Certifying the spin gap of a nine-site piece of the triangular lattice in the extended Hubbard model

The sites, with one orbital each, lie on a triangular grid:

 1   2   3   4
       5       6
         7   8   9

The 11 nearest-neighbour bonds are 1–2–3–4, 7–8–9, 2–5, 3–5, 4–6, 5–7, 6–8 and 6–9. The Hamiltonian is H = −t Σ hᵢⱼ + U Σ nᵢ↑nᵢ↓ + V Σ (nᵢ − 1)(nⱼ − 1), where hᵢⱼ = Σσ (c†ᵢσ cⱼσ + h.c.) hops along a bond. Here t = 1, U = 4 and V = 1 on the bonds, so energies are in units of t.

For nine electrons in this finite lattice model, E(S) is the lowest energy with total spin S. Which spin lies lowest, and by how much?

Bounds are rounded outwards (lower ones down, upper ones up). Gaps and percentages come from the rounded numbers.

The one-electron levels are −2.607, −2.083, −1, −0.565, 0.309, 1, 1.233, 1.712 and 2, so nine free electrons leave an open shell, with one in the orbital at 0.309. Site by site, the frontier orbital is (0.47, −0.15, −0.21, 0.43, −0.21, 0.08, 0.43, 0.08, −0.53) at 0.309. The odd ring on sites 6, 8 and 9 puts the graph outside Lieb's theorem. The table has the first four of the five possible spins.

S | multiplets | free electrons | E(S) ≤ (numerical eigenvector)
1/2 | 8,820 | −12.20 | −6.578
3/2 | 5,760 | −10.64 | −5.675
5/2 | 1,215 | −8.40 | −4.359
7/2 | 80 | −4.61 | −2.336

The trial states suggest Δ = E(3/2) − E(1/2) ≈ 0.903, but a positive lower bound on Δ needs a lower bound on E(3/2) above −6.578. We minimize ⟨H⟩ over moments for which ⟨A†B⟩ is a positive semidefinite matrix, and verify the dual solution in interval arithmetic. The sector enters as ⟨A†Z⟩ = 0 for Z = Σnᵢ − 9 and the total Sᶻ − S and S⁺, which annihilate a multiplet's top state. Moments are averaged over the symmetry (3↔5, 4↔7, 6↔8). Rung 0 draws A and B from 1, cᵢσ, nᵢ, nᵢ↑nᵢ↓, cᵢ↑cᵢ↓ and the spins Sᵢ, and each later rung adds a family, all together with adjoints, spin-rotated images and i ↔ j.

rung | added | moments | seconds | E(1/2) ≥ | E(3/2) ≥ | Δ ≥ | Δ ≤
0 | – | 282 and 282 | 0.2 | −11.902 | −10.457 | −3.879 | 6.227
1 | nᵢ↓cᵢ↑ on the 9 sites | 402 and 402 | 0.2 | −8.521 | −7.554 | −0.976 | 2.846
2 | c†c and cc on all 36 pairs (the D, Q and G conditions) | 2844 and 2844 | 36 | −6.936 | −5.997 | 0.581 | 1.261
3 | Sᶻᵢcⱼ↑ + S⁻ᵢcⱼ↓ on the 11 bonds | 3202 and 3202 | 48 | −6.887 | −5.973 | 0.605 | 1.212
4 | nᵢcⱼ↑ on the 11 bonds | 3884 and 3884 | 51 | −6.847 | −5.950 | 0.628 | 1.172

Rung 2 is the first to prove Δ > 0, and the last bracket is 60% as wide as the expected gap. For the other spins, rung 1 without the condition on S⁺ gives E(S) ≥ −5.839 for all S ≥ 5/2. So the ground state is a doublet, and these bounds put every other spin at least 0.628 higher. The differences of each rung's two lower bounds, 0.967, 0.939, 0.914 and 0.897 from rung 1 on, are only estimates. At rung 1, a rotation-invariant mixture with only ⟨S²⟩ ≥ 15/4 has 216 moments and gives E(3/2) ≥ −8.666, a loss of 1.112. Keeping Sᶻ = 3/2 but dropping the condition on S⁺ gives −7.554, with no loss at these digits.

Some uncertified moments at rung 4, beside the symmetry-averaged trial states', are:

moment | S = 1/2, optimum | S = 1/2, trial | S = 3/2, optimum | S = 3/2, trial
⟨Sᶻ₁⟩ | 0.117 | 0.077 | 0.421 | 0.397
⟨Sᶻ₂⟩ | −0.044 | −0.038 | 0.136 | −0.035
⟨Sᶻ₃⟩ | 0.030 | 0.022 | 0.120 | 0.237
⟨Sᶻ₄⟩ | 0.058 | 0.066 | 0.134 | 0.109
⟨Sᶻ₆⟩ | −0.009 | −0.028 | 0.067 | 0.088
⟨Sᶻ₉⟩ | 0.271 | 0.339 | 0.303 | 0.270
⟨h₁₂⟩ | 1.363 | 1.457 | 0.560 | 0.815
⟨h₂₃⟩ | 0.642 | 0.574 | 0.836 | 0.980
⟨h₃₄⟩ | 1.068 | 1.065 | 0.947 | 0.796
⟨h₃₅⟩ | 1.012 | 1.104 | 0.598 | 0.245
⟨h₄₆⟩ | 1.107 | 1.150 | 1.034 | 1.149
⟨h₆₈⟩ | 0.883 | 0.934 | 0.766 | 0.462
⟨h₆₉⟩ | 0.773 | 0.726 | 0.709 | 0.806
electrons per orbital at −1.000 | 1.820 | 1.833 | 1.749 | 1.754
electrons per orbital at −0.565 | 1.736 | 1.758 | 1.105 | 1.080
electrons per orbital at 0.309 | 0.907 | 0.883 | 0.951 | 0.936
electrons per orbital at 1.000 | 0.214 | 0.162 | 0.566 | 0.910
electrons per orbital at 1.233 | 0.277 | 0.307 | 0.562 | 0.244

For other values of V the first rungs give these lower bounds on Δ.

V | E(1/2) ≤ | E(3/2) ≤ | difference | rung 1 | rung 2
0 | −5.583 | −4.851 | 0.732 | −0.339 | 0.373
0.5 | −6.039 | −5.234 | 0.805 | −0.624 | 0.475
2 | −8.094 | −6.908 | 1.186 | −1.876 | 0.904
4 | −16.356 | −14.473 | 1.883 | −2.842 | 1.650